Choosing N-representability conditions beyond P, Q and G: 8 electrons in 7 orbitals of the cation [CH2+]OC=N

The cation C₂H₄NO⁺ (SMILES [CH2+]OC=N, with its heavy atoms numbered from the left). Bond lengths in Å: C1–O, C3–N 1.23; C1–H6 1.10. We keep 8 electrons in 7 localized RHF/cc-pVDZ orbitals, and freeze the other 22. Filled in the mean field: 1 = σ(C1–H6), 2 = π(C1–O), 3 = sp(N), 4 = π(C3–N). Empty: 5 = π*(C1–O), 6 = π*(C3–N), 7 = σ*(C1–H6).

H = Σ h_pq E_pq + ½ Σ (pq|rs)(E_pq E_rs − δ_qr E_ps), where E_pq = a_p†a_q + b_p†b_q, and a and b annihilate up and down electrons. Our bounds are for this finite model, defined by these rounded integrals, with h_pq = h_qp, (pq|rs) = (qp|rs) = (rs|pq) and all others zero. Repulsion integrals under 6 were replaced by their mean field. All energies are in millihartree.
h11 = −3295, h22 = −3184, h33 = −3339, h44 = −3073, h55 = −2743, h66 = −2739, h77 = −2341, h12 = 1, h13 = −13, h14 = 11, h17 = −131, h23 = −11, h24 = −26, h25 = 46, h26 = 2, h34 = 14, h35 = 10, h37 = −29, h45 = −17, h46 = 211, h47 = 6, h56 = 50, h57 = 6, h67 = 3
(11|11) = 731, (11|22) = 337, (11|33) = 233, (11|44) = 212, (11|55) = 483, (11|66) = 210, (11|77) = 647, (22|22) = 653, (22|33) = 230, (22|44) = 259, (22|55) = 482, (22|66) = 282, (22|77) = 329, (33|33) = 725, (33|44) = 479, (33|55) = 212, (33|66) = 481, (33|77) = 230, (44|44) = 514, (44|55) = 217, (44|66) = 512, (44|77) = 208, (55|55) = 565, (55|66) = 225, (55|77) = 451, (66|66) = 542, (66|77) = 206, (77|77) = 638
(12|12) = 7, (15|15) = 41, (17|17) = 152, (25|25) = 118, (26|26) = 12, (34|34) = 32, (36|36) = 36, (46|46) = 153, (57|57) = 24
(11|13) = −9, (11|17) = 22, (11|24) = −9, (11|25) = 83, (11|26) = −11, (11|34) = −7, (11|37) = −13, (11|45) = −20, (11|47) = 6, (22|17) = 63, (22|25) = −121, (22|26) = −53, (22|45) = −12, (22|46) = 43, (22|56) = 31, (33|17) = −9, (33|24) = −6, (33|25) = −11, (33|26) = 20, (33|35) = −10, (33|37) = 27, (33|45) = 26, (33|46) = −146, (33|47) = −6, (33|56) = −21, (44|25) = −26, (44|26) = 24, (44|37) = 15, (44|45) = 23, (44|46) = −36, (44|47) = −6, (44|56) = −12, (55|13) = −8, (55|17) = 109, (55|24) = −10, (55|25) = 40, (55|26) = −30, (55|37) = −9, (55|45) = −25, (55|46) = 19, (55|56) = 15, (66|24) = 8, (66|25) = −37, (66|26) = 24, (66|37) = 15, (66|45) = 22, (66|46) = −12, (66|47) = −6, (66|56) = −10, (77|13) = −6, (77|17) = −19, (77|24) = −8, (77|25) = 69, (77|26) = −12, (77|34) = −7, (77|37) = −13, (77|45) = −18
(12|15) = 16, (12|57) = 11, (15|27) = 11, (15|57) = 28, (17|25) = 27, (17|26) = −6, (17|45) = −9, (17|46) = 8, (24|25) = −6, (24|46) = 15, (25|26) = 18, (25|45) = −9, (25|46) = −14, (25|56) = −14, (26|56) = −6, (27|57) = 9, (34|36) = −32, (37|46) = −8, (45|46) = −10, (46|56) = 14

How cheaply can we bound the energy E of the lowest singlet to within 0.2? The variational 2-RDM (two-electron reduced density matrix) lower bound, or bootstrap, is a semidefinite program. Its unknowns are the one- and two-body moments (expectation values), and it minimizes ⟨H⟩ under conditions that the true state meets. The moments that it finds, the minimizer, need not be those of any state. They can be taken real, and averaged over spin rotations. We start with the sum rules ⟨N⟩ = 8, ⟨E_pq N⟩ = 8⟨E_pq⟩ and ⟨S²⟩ = 0, and with ⟨O†O⟩ ≥ 0 for every O that removes two electrons (the P condition), adds two (Q) or moves one (G). At each step we try further conditions, going on to larger ones, up to a limit, if none gains much. We shortlist them by their results, and from that list keep the cheapest that meets the target, or else the cheapest that gains at least half as much as the best.

For orbital 1, say, n1 = E11, m1 = 2 − n1, S1 is its spin, and z1, s1 and d1 project on zero, single and double occupation. A configuration lists the number of electrons in each orbital. The upper bound comes from a trial state, here the lowest singlet eigenvector, at −16300.946. Its main configurations, with their weights rounded down, are 2222000 93.1%, 2220020 3.5%, 2022200 1.4%, 0222002 0.66%, 2122100 0.31%, 2220110 0.12%. Numbers are computed in floating point unless they are called proved. Proved bounds are rounded outwards. Unproved energies and gains can be off by 1 in their last digit, as we round them so that they add up. Working uses the printed numbers, an expectation value given without working uses the unrounded moments, and a 0 may be a small number rounded.

Step 1. P, Q and G give −16305.287, which leaves a gap of 4.341. We show a few of the moments, rounded, in units of 10⁻⁴. We mostly pick ones that differ a lot from the trial state's, or that a test below depends on.
moment | meaning | trial state | minimizer
m1m2 | holes in σ(C1–H6) times holes in π(C1–O) | 21 | 175
m1n5 | holes in σ(C1–H6) times electrons in π*(C1–O) | 56 | 206
m1n6 | holes in σ(C1–H6) times electrons in π*(C3–N) | 15 | 304
m1n7 | holes in σ(C1–H6) times electrons in σ*(C1–H6) | 302 | 373
n6n7 | electrons in π*(C3–N) times electrons in σ*(C1–H6) | 15 | 284
E52² | a pair from π(C1–O) to π*(C1–O) | −2410 | −2559
E71² | a pair from σ(C1–H6) to σ*(C1–H6) | −1679 | −1798
Against the trial state, the minimizer changes the terms of H that move no electrons by +5.59. Among the others, it saves most on moving a pair from σ(C1–H6) to σ*(C1–H6) (−1.80), then a pair from π(C1–O) to π*(C1–O) (−1.76), then a pair from σ(C1–H6) to π*(C1–O) (−0.85).
With K = n5 + n6 + n7 electrons excited, ⟨K(K − 1)⟩/⟨K⟩ would be 1 for double excitations alone. It is 1.05 in the trial state and 1.88 in the minimizer, whose excitations come in larger bunches.

Erdahl's T1 condition is ⟨O†O + OO†⟩ ≥ 0 for any sum O of products of three annihilators. The three-body terms cancel. T2 is like T1, but for products of a creator followed by two annihilators. The negative eigenvalues of the whole T1 matrix, over spin orbitals, add up to −1516 in those units, with most weight on products of the orbitals 157 (16%), 246 (12%), 166 (6%) and 257 (6%). Those of T2 add up to −7234, led by 4†16 (5%), 6†47 (4%), 2†17 (4%) and 5†46 (4%).

To find the numbered tests, we scan thousands of simple inequalities at the minimizer, and pick a few that it breaks, favouring short ones with a large estimated gain. For contrast, we sometimes add one that it meets.

(1) This tests the amplitude for moving two electrons from σ(C1–H6) and π*(C1–O) to π(C1–O) and σ*(C1–H6) with the T2 operators u = E21a7, v = E57a7 and w = E12a7, writing (u,v) for ⟨u†v + vu†⟩.
(u,u) = ⟨m1 − ½ m1m2 − ½ m1n7 + ½ m2n7 − 2 S1·S2⟩ = 203 − ½(175) − ½(373) + ½(77) − 2(−3) = −26.5, which is already impossible
(v,v) = ⟨½ n5 + d7 − ½ n5n7⟩ = ½(491) + 89 − ½(90) = 289.5
(w,w) = ⟨m2 − ½ m1m2 + ½ m1n7 − ½ m2n7 − 2 S1·S2⟩ = 436 − ½(175) + ½(373) − ½(77) − 2(−3) = 502.5
(u,v) = ⟨½ E21E75⟩ = ½(−198) = −99
(u,w) = ⟨E21²⟩ = 58
(v,w) = ⟨½ E12E75⟩ = ½(−11) = −5.5
For O = 6u + 2v − w, (O,O) = 36(−26.5) + 4(289.5) + 502.5 + 24(−99) − 12(58) − 4(−5.5) = −2343.5, which is impossible. The trial state gives 682.

(2) An odd number of electrons in σ(C1–H6), π*(C1–O) and σ*(C1–H6) leaves a net spin. With Y = m1 − n5 − n7 + 1 and T = S1 + S5 + S7, Y + 2Tz is odd, so its square is at least 1, and averaging over rotations gives 3Y² + 4T² ≥ 3.
⟨Y²⟩ = ⟨1 + 3 m1 − n5 − n7 + 2 z1 + 2 d5 + 2 d7 − 2 m1n5 − 2 m1n7 + 2 n5n7⟩ = 10000 + 3(203) − 491 − 191 + 2(98) + 2(202) + 2(89) − 2(206) − 2(373) + 2(90) = 9727
⟨T²⟩ = ⟨¾ s1 + ¾ s5 + ¾ s7 + 2 S1·S5 + 2 S1·S7 + 2 S5·S7⟩ = ¾(6) + ¾(87) + ¾(14) + 2(4) + 2(−5) + 2(−14) ≈ 50
⟨3Y² + 4T² − 3⟩ = 3(9727) + 4(50) − 30000 = −619, which is impossible. The trial state gives 1.9.

T2′ extends T2 by letting each of its two squares add its own single annihilators, on any of the same orbitals, to O. Braces limit O to some orbitals. Three sets in braces give the orbitals for each of O's three factors. Doublet or quartet limits O to that spin. We can ask that a few orbitals have a positive reduced density matrix, with only the electron numbers and spins that the other orbitals can complete. Its higher moments are new unknowns, shared with any other condition on those orbitals. The Brillouin conditions are ⟨[H, E_pq]⟩ = 0, which holds in any eigenstate.
A condition's cost is its number of Lagrange multipliers: one for an equation or inequality, and r(r + 1)/2 for each spin block with r rows, which makes 3724 for P, Q and G. Its least eigenvalue is that of its matrix at the current minimizer, in the moments' units, with a row for each distinct product of operators. Its gain is the rise in the bound when we add it and solve again. A density matrix has a row for each allowed state. Higher moments are chosen to make the least eigenvalue as large as possible, even where kept conditions share them.
To search for good orbitals for a type of condition, we estimate the gains of many choices, solve with up to three of the most promising, and list the best. Other candidates may just take the orbitals of a numbered test. In all we solve with 16 conditions, and list 9.
condition | cost | least eigenvalue | gain
Brillouin conditions | 21 | – | 0.000
(2) for every choice of orbitals | 35 | – | 0.741
T2′ on {1,7} | 81 | −1.4 | 0.026
T2 on {1,2,5}†{7}{1,2,7} | 141 | −35 | 0.935
T2 on {1,2,7} | 423 | −39 | 1.073
quartet T1 | 630 | −35 | 0.992
quartet T2 on {1,2,3,6}†{1,5,6,7}{2,5,6,7} | 820 | −26 | 1.377
T1 on {1,2,3,5,7} | 875 | −35 | 2.325
density matrix of {1,2,5,7} | 902 | −1.1 | 2.178
Nothing comes from the Brillouin conditions, since P, Q and G are the same in any orbitals, so that no rotation of the minimizer can lower its energy. We keep quartet T2 on {1,2,3,6}†{1,5,6,7}{2,5,6,7}, and the gap falls to 2.964.

Step 2.
moment | meaning | trial state | minimizer
m1n5 | holes in σ(C1–H6) times electrons in π*(C1–O) | 56 | 186
m2n6 | holes in π(C1–O) times electrons in π*(C3–N) | 48 | 310
n5n6 | electrons in π*(C1–O) times electrons in π*(C3–N) | 55 | 341
S2·S7 | spin correlation of π(C1–O) and σ*(C1–H6) | 3 | 8
E71² | a pair from σ(C1–H6) to σ*(C1–H6) | −1679 | −1730
⟨K(K − 1)⟩/⟨K⟩ is 1.82, against 1.05 in the trial state.

The negative eigenvalues of T1 add up to −1184, led by 246 (13%), 157 (12%), 125 (6%) and 245 (5%). Those of T2 add up to −5545, led by 5†46 (4%), 6†46 (3%), 2†17 (3%) and 7†25 (3%).

(3) An odd number of electrons in σ(C1–H6), π*(C1–O) and σ*(C1–H6) leaves a net spin. With Y = m1 − n5 − n7 + 1 and T = S1 + 2 S3 + S5 + S7, Y + 2Tz is odd, so 3Y² + 4T² ≥ 3.
⟨Y²⟩ = ⟨1 + 3 m1 − n5 − n7 + 2 z1 + 2 d5 + 2 d7 − 2 m1n5 − 2 m1n7 + 2 n5n7⟩ = 10000 + 3(206) − 473 − 180 + 2(91) + 2(192) + 2(82) − 2(186) − 2(347) + 2(106) = 9841
⟨T²⟩ = ⟨¾ s1 + 3 s3 + ¾ s5 + ¾ s7 + 4 S1·S3 + 2 S1·S5 + 2 S1·S7 + 4 S3·S5 + 4 S3·S7 + 2 S5·S7⟩ = ¾(25) + 3(8) + ¾(90) + ¾(15) + 4(−4) + 2(3) + 2(−6) + 4(0) + 4(−3) + 2(−14) = 59.5
⟨3Y² + 4T² − 3⟩ = 3(9841) + 4(59.5) − 30000 = −239, which is impossible. The trial state gives 2.8.

(4) The spin of π(C1–O) can couple to σ*(C1–H6) only while that holds one electron, and S2·S7 is −¾ in a singlet and ¼ in a triplet. So S2·S7 ≤ ¼ s7.
⟨¼ s7 − S2·S7⟩ = ¼(15) − 8 = −4.25, which is impossible. The trial state gives 1.9. Mixing in 4.25/6.15 ≈ 69% of the trial state would repair it, so alone it can close at most that much of the gap.

We solve with 19 conditions, and list 10.
condition | cost | least eigenvalue | gain
(4) alone | 1 | – | 0.021
(3) alone | 1 | – | 0.109
density matrix of {2,7} | 15 | −2.2 | 0.022
T2 on {2,7} | 39 | −3.3 | 0.007
density matrix of {1,5,7} | 105 | −1.1 | 0.831
quartet T2 on {4,5,6}†{2,5,6}{4,5,6} | 171 | −31 | 0.425
T2′ on {1,2,7} | 606 | −18 | 0.372
T1 on {1,2,3,5,7} | 875 | −17 | 1.175
T1 on {1,2,5,6,7} | 875 | −21 | 1.163
density matrix of {1,3,5,7} | 902 | −0.58 | 1.162
We keep the density matrix of {1,5,7}, and the gap falls to 2.133.

Step 3.
moment | meaning | trial state | minimizer
m2n6 | holes in π(C1–O) times electrons in π*(C3–N) | 48 | 324
n5n6 | electrons in π*(C1–O) times electrons in π*(C3–N) | 55 | 352
n6n7 | electrons in π*(C3–N) times electrons in σ*(C1–H6) | 15 | 232
E51E72 | electrons from σ(C1–H6) to π*(C1–O) and from π(C1–O) to σ*(C1–H6) | −158 | −267
E75E67 | electrons from π*(C1–O) to σ*(C1–H6) and from σ*(C1–H6) to π*(C3–N) | 0 | −43
⟨K(K − 1)⟩/⟨K⟩ is 1.77, against 1.05 in the trial state.

The negative eigenvalues of T1 add up to −929, led by 246 (11%), 157 (9%), 357 (7%) and 245 (6%). Those of T2 add up to −4483, led by 6†46 (4%), 6†47 (4%), 5†46 (3%) and 4†16 (3%).

(5) This tests the amplitude for moving an electron from π*(C1–O) to π*(C3–N) with the T2 operators u = E57a1, v = E67a1, w = E21a1 and x = E61a7.
(u,u) = ⟨n7 + ½ m1n5 − ½ m1n7 − ½ n5n7 − 2 S5·S7⟩ = 53
(v,v) = ⟨n7 + ½ m1n6 − ½ m1n7 − ½ n6n7 − 2 S6·S7⟩ = 6
(w,w) = ⟨½ m2 + z1 − ½ m1m2⟩ = 256
(x,x) = ⟨n7 + ½ m1n6 − ½ m1n7 − ½ n6n7 − 2 S1·S6⟩ = 12
(u,v) = ⟨½ E65m1 + E75E67⟩ = −52
(u,w) = ⟨½ E21E75⟩ = −84
(u,x) = ⟨−½ E61E15 − ½ E75E67⟩ = 24
(v,w) = ⟨½ E21E76⟩ = 1
(v,x) = ⟨−½ n7 − ¼ m1n6 + ¼ m1n7 + ¼ n6n7 + S1·S6 − S1·S7 + S6·S7⟩ = 6
(w,x) = ⟨−½ E21E76 − ½ E71E26⟩ = 15
For O = 3u + 3v + w − x, (O,O) = 9(53) + 9(6) + 256 + 12 + 18(−52) + 6(−84) − 6(24) + 6(1) − 6(6) − 2(15) = −845, which is impossible. The trial state gives 273.

We solve with 16 conditions, and list 8.
condition | cost | least eigenvalue | gain
(5) with any coefficients | 10 | −45 | 0.059
T2 on {2,5,6}†{1}{1,7} | 51 | −20 | 0.069
quartet T2 on {2,5,6}†{2,5,6}{4,5,6} | 171 | −23 | 0.289
quartet T1 on {1,2,3,5,6,7} | 210 | −15 | 0.308
quartet T2 on {2,4,5,6} | 300 | −33 | 0.492
T2 on {4,5,6} | 423 | −25 | 0.183
T2′ on {4,5,6} | 606 | −39 | 0.219
T1 on {1,2,3,5,7} | 875 | −10 | 0.376
We keep quartet T2 on {2,5,6}†{2,5,6}{4,5,6}, and the gap falls to 1.844.

Step 4.
moment | meaning | trial state | minimizer
m1n7 | holes in σ(C1–H6) times electrons in σ*(C1–H6) | 302 | 319
m2n6 | holes in π(C1–O) times electrons in π*(C3–N) | 48 | 302
m3n7 | holes in sp(N) times electrons in σ*(C1–H6) | 2 | 69
n5n6 | electrons in π*(C1–O) times electrons in π*(C3–N) | 55 | 329
E63² | a pair from sp(N) to π*(C3–N) | −581 | −744
Against the trial state, the minimizer changes the terms of H that move no electrons by +3.23. Among the others, it saves most on moving a pair from sp(N) to π*(C3–N) (−0.59), then two electrons from σ(C1–H6) and π(C1–O) to π*(C1–O) and σ*(C1–H6) (−0.57), then two electrons from sp(N) and π(C3–N) to π*(C3–N) and σ*(C1–H6) (−0.43).
⟨K(K − 1)⟩/⟨K⟩ is 1.74, against 1.05 in the trial state.

The negative eigenvalues of T1 add up to −689, led by 157 (10%), 147 (7%), 357 (6%) and 127 (6%). Those of T2 add up to −3497, led by 6†46 (4%), 6†47 (4%), 1†37 (3%) and 4†46 (3%).

(6) An odd number of electrons in σ(C1–H6), sp(N) and σ*(C1–H6) leaves a net spin. With Y = m1 + m3 − n7 − 1 and T = S1 + S3 + S7, Y + 2Tz is odd, so 3Y² + 4T² ≥ 3.
⟨Y²⟩ = ⟨1 − m1 − m3 + 3 n7 + 2 z1 + 2 z3 + 2 d7 + 2 m1m3 − 2 m1n7 − 2 m3n7⟩ = 10000 − 194 − 39 + 3(170) + 2(84) + 2(15) + 2(74) + 2(54) − 2(319) − 2(69) = 9955
⟨T²⟩ = ⟨¾ s1 + ¾ s3 + ¾ s7 + 2 S1·S3 + 2 S1·S7 + 2 S3·S7⟩ = ¾(26) + ¾(10) + ¾(21) + 2(−1) + 2(−9) + 2(−6) = 10.75
⟨3Y² + 4T² − 3⟩ = 3(9955) + 4(10.75) − 30000 = −92, which is impossible. The trial state gives 48. So alone it can close at most 92/140 ≈ 66% of the gap.

We solve with 15 conditions, and list 8.
condition | cost | least eigenvalue | gain
(6) alone | 1 | – | 0.031
T2 on {2,3} | 39 | −0.46 | 0.000
density matrix of {1,3,7} | 105 | −1.0 | 0.206
quartet T2 on {2,4,5,6} | 300 | −19 | 0.203
density matrices of all pairs | 315 | −0.76 | 0.003
quartet T1 | 630 | −14 | 0.297
quartet T2 on {1,2,4,5,6,7}†{1,5,7}{2,5,7} | 666 | −16 | 0.224
density matrix of {2,4,5,6} | 902 | −1.7 | 0.514
We keep quartet T1, and the gap falls to 1.547.

Step 5.
moment | meaning | trial state | minimizer
m1n6 | holes in σ(C1–H6) times electrons in π*(C3–N) | 15 | 208
m2n6 | holes in π(C1–O) times electrons in π*(C3–N) | 48 | 258
n5n6 | electrons in π*(C1–O) times electrons in π*(C3–N) | 55 | 288
E63² | a pair from sp(N) to π*(C3–N) | −581 | −707
E51E72 | electrons from σ(C1–H6) to π*(C1–O) and from π(C1–O) to σ*(C1–H6) | −158 | −292
⟨K(K − 1)⟩/⟨K⟩ is 1.65, against 1.05 in the trial state.

The negative eigenvalues of T1 add up to −344, led by 157 (7%), 166 (6%), 147 (6%) and 245 (6%). Those of T2 add up to −2488, led by 6†46 (4%), 4†46 (4%), 6†47 (3%) and 2†25 (3%).

(7) X = n5 − m2, the electrons in π(C1–O) and π*(C1–O) less 2, takes integer values, so X² ≥ X.
⟨X⟩ = ⟨n5 − m2⟩ = 435 − 385 = 50
⟨X²⟩ = ⟨m2 + n5 + 2 z2 + 2 d5 − 2 m2n5⟩ = 385 + 435 + 2(161) + 2(174) − 2(714) = 62
⟨½X(X − 1)⟩ = ½(62) − ½(50) = 6, so it holds. The trial state gives 15.7.

We solve with 27 conditions, and list 12.
condition | cost | least eigenvalue | gain
quartet T2 on {2,4,5,6} | 300 | −18 | 0.144
density matrices of all pairs | 315 | −0.88 | 0.007
T2′ on {2,4,6} | 606 | −21 | 0.042
quartet T2 on {1,2,4,5,6,7}†{2,5,6}{4,5,6} | 666 | −19 | 0.157
T1 on {1,2,4,5,7} | 875 | −13 | 0.339
density matrix of {2,4,5,6} | 902 | −1.3 | 0.413
T1 on {1,2,5}{1,5,7}{2,3,5,6,7} | 1312 | −9.4 | 0.291
density matrices of {1,2,5,7} and {2,4,5,6} | 1804 | −1.3 | 0.824
quartet T2 on {1,2,4,5}†{1,4,5,6,7}{2,4,5,6,7} | 1830 | −11 | 0.250
T1 on {1,2,3,4,5,7} | 2695 | −14 | 0.492
quartet T2 on {1,2,4,5,7}†{1,2,4,5,6,7}{2,3,4,5,6,7} | 5565 | −15 | 0.465
T2 on {1,2,4,5,6}†{2,4}{1,4,5,6,7} | 5595 | −17 | 0.261
We keep the density matrix of {2,4,5,6}, and the gap falls to 1.134.

Step 6.
moment | meaning | trial state | minimizer
m1m4 | holes in σ(C1–H6) times holes in π(C3–N) | 16 | 107
m1n6 | holes in σ(C1–H6) times electrons in π*(C3–N) | 15 | 137
n6n7 | electrons in π*(C3–N) times electrons in σ*(C1–H6) | 15 | 137
E51E72 | electrons from σ(C1–H6) to π*(C1–O) and from π(C1–O) to σ*(C1–H6) | −158 | −293
E73E64 | electrons from sp(N) to σ*(C1–H6) and from π(C3–N) to π*(C3–N) | 188 | 431
⟨K(K − 1)⟩/⟨K⟩ is 1.30, against 1.05 in the trial state.

The negative eigenvalues of T1 add up to −226, led by 257 (8%), 127 (8%), 157 (8%) and 377 (6%). Those of T2 add up to −1401, led by 1†37 (4%), 6†46 (3%), 7†17 (3%) and 2†25 (3%).

We solve with 14 conditions, and list 8.
condition | cost | least eigenvalue | gain
Brillouin conditions | 21 | – | 0.015
T2 on {3,5,7} | 423 | −1.9 | 0.010
T1 on {1,2,3,4,5,7} | 2695 | −10 | 0.400
T2′ on {1,2,5,7} | 2928 | −9.1 | 0.163
all of T1 | 6958 | −14 | 0.610
T2 on {1,2,3,5,7} | 9150 | −12 | 0.270
T2′ on {1,2,3,5,7} | 10455 | −18 | 0.334
T2′ on {1,2,3,4,5,7}†{1,2,3,7}{1,2,5,7} | 13155 | −20 | 0.392
We keep T1 on {1,2,3,4,5,7}, and the gap falls to 0.734.

Step 7. The unit is now 10⁻⁵.
moment | meaning | trial state | minimizer
z3 | sp(N) empty | 89 | 108
m1n6 | holes in σ(C1–H6) times electrons in π*(C3–N) | 152 | 842
n6n7 | electrons in π*(C3–N) times electrons in σ*(C1–H6) | 148 | 900
S2·S3 | spin correlation of π(C1–O) and sp(N) | 0 | 28
E51E72 | electrons from σ(C1–H6) to π*(C1–O) and from π(C1–O) to σ*(C1–H6) | −1585 | −2143
Against the trial state, the minimizer changes the terms of H that move no electrons by +1.41. Among the others, it saves most on moving two electrons from σ(C1–H6) and π(C1–O) to π*(C1–O) and σ*(C1–H6) (−0.31), then two electrons from sp(N) and π(C3–N) to π*(C3–N) and σ*(C1–H6) (−0.31), then a pair from sp(N) to π*(C3–N) (−0.20).

The negative eigenvalues of T1 add up to −1023, led by 257 (11%), 346 (8%), 157 (7%) and 127 (7%). Those of T2 add up to −6738, led by 6†46 (4%), 2†25 (3%), 6†17 (3%) and 7†46 (3%).

(8) The spin of π(C1–O) can couple to sp(N) only while that holds one electron. So S2·S3 ≤ ¼ s3.
⟨¼ s3 − S2·S3⟩ = ¼(46) − 28 = −16.5, which is impossible. The trial state gives 3.9.

We solve with 10 conditions, and list 8.
condition | cost | least eigenvalue | gain
density matrix of {2,3} | 15 | −8.6 | 0.008
(8) for every choice of orbitals | 42 | – | 0.007
density matrices of all pairs | 315 | −8.6 | 0.008
quartet T2 on {1,2,4,5,6,7} | 4095 | −49 | 0.051
quartet T2 on {1,2,3,5,7}†{1,3,4,5,6,7}{2,3,4,5,6,7} | 5565 | −36 | 0.056
all of T1 | 6958 | −79 | 0.210
T2 on {1,2,4,5,7} | 9150 | −37 | 0.049
all of T2 | 69874 | −141 | 0.686
We keep all of T2, and the gap falls to 0.048.

These seven additions cost 75197, and meet the target. Leaving out each addition in turn would lose 0.000, 0.000, 0.000, 0.000, 0.003, 0.000 and 0.686. So T1 on {1,2,3,4,5,7}, the costliest that the target can spare, could now be dropped, which would save 2695 and leave a gap of 0.048. For comparison, P, Q and G would leave 0.739 with all of T1 at a cost of 6958, or 0.051 with all of T2′ at a cost of 74781.

For the conditions that we kept, the Lagrange multipliers write H as a constant plus terms with nonnegative expectation values (a sum-of-squares certificate, too long to print). Rounding them and the trial state, checking in exact arithmetic and rounding the result outwards proves −16300.995 ≤ E ≤ −16300.946.
Evaluating the certificate in the trial state shows where the remaining gap is, rounded so as to add up: 0.001 in Q, 0.007 in G, 0.001 in the density matrix of {1,5,7}, 0.003 in the density matrix of {2,4,5,6} and 0.036 in all of T2. The other conditions have under 0.001 each.